The band edge of a layered potential

(a) A particle on the line has H = −d²/dx² + V (ħ²/2m = 1). V is periodic, and each period has layers of widths w = (1/2, 1/2, 1) and heights h = (0, 10, 1). Enclose the bottom E₀ of the spectrum.
(b) As in (a), with h = (0, 16, 1).

Bounds are rounded outwards (lower ones down, upper ones up), the free gap is rounded down, and the rank-one test's sum is rounded up. Percentages come from the rounded numbers as printed.

(a) The bottom belongs to a periodic function, and H ≥ V + W′ − W² for any W. The mean of V is μ = (5 + 1)/2 = 3, an upper bound. With W′ = μ − V, W passes the interfaces at 0, 3/2, −2, 0 plus a constant, so centring it gives E₀ ≥ 3 − (7/4)² = −1/16 = −0.0625, no better than min V.

On one period −d²/dx² ≥ Δ(1 − |1⟩⟨1|), with Δ ≤ 4π²/(Σw)², the free gap, and |1⟩ the normalized constant. By Cauchy–Schwarz, H ≥ E if E < Δ and Σw/(h + Δ − E) ≤ Σw/Δ. Here π² > 19/2 = Δ, and E = 11/6 passes the rank-one test: 3/46 + 3/106 + 3/26 ≤ 0.209 ≤ 4/19. So E₀ ≥ 11/6 > 1.8333.

For an upper bound let g be periodic with mean zero and g″ = V − μ, so that ∫Vg = −∫g′². At depth t in each layer, the first-order correction is
  g = 5/16 − 3t/8 − 3t²/2: ∫g′² = 93/128, ∫g² = 23/1280
  g = −1/4 − 15t/8 + 7t²/2: ∫g′² = 199/384, ∫g² = 359/3840
  g = −5/16 + 13t/8 − t²: ∫g′² = 139/192, ∫g² = 253/3840
In all ∫g′² = 63/32, ∫g² = 227/1280 and ∫(V − μ)g² = 15/32. So 1 + (3/4)g gives E₀ ≤ 3 + (−945/512 + 135/512)/(2 + 2043/20480) = 96609/43003 < 2.2466.

So 1.8333 ≤ E₀ ≤ 2.2466, a gap of 55% of the depth below V's mean (0.756). Numerically (uncertified) E₀ ≈ 2.24395. On the same scale the lower bounds −0.0625 and 1.8333 miss it by 305% and 54%, and the upper bounds 3.0000 and 2.2466 by 100% and 0.35%.

(b) The mean of V is μ = (8 + 1)/2 = 9/2, an upper bound. With W′ = μ − V, W passes the interfaces at 0, 9/4, −7/2, 0 plus a constant, so centring it gives E₀ ≥ 9/2 − (23/8)² = −241/64 > −3.766, no better than min V.

Here π² > 19/2 = Δ, and E = 13/6 passes the rank-one test: 3/44 + 3/140 + 3/25 ≤ 0.20962 ≤ 4/19. So E₀ ≥ 13/6 > 2.166.

At depth t in each layer, the first-order correction is
  g = 1/2 − 3t/4 − 9t²/4: ∫g′² = 63/32, ∫g² = 29/640
  g = −7/16 − 3t + 23t²/4: ∫g′² = 133/96, ∫g² = 493/1920
  g = −1/2 + 11t/4 − 7t²/4: ∫g′² = 97/48, ∫g² = 89/480
In all ∫g′² = 43/8, ∫g² = 39/80 and ∫(V − μ)g² = 21/10. So 1 + (2/3)g gives E₀ ≤ 9/2 + (−43/9 + 14/15)/(2 + 13/60) = 2207/798 < 2.766.

So 2.166 ≤ E₀ ≤ 2.766, a gap of 34% of the depth below V's mean (1.74). Numerically (uncertified) E₀ ≈ 2.7576. On the same scale the lower bounds −3.766 and 2.166 miss it by 375% and 34%, and the upper bounds 4.500 and 2.766 by 100% and 0.48%.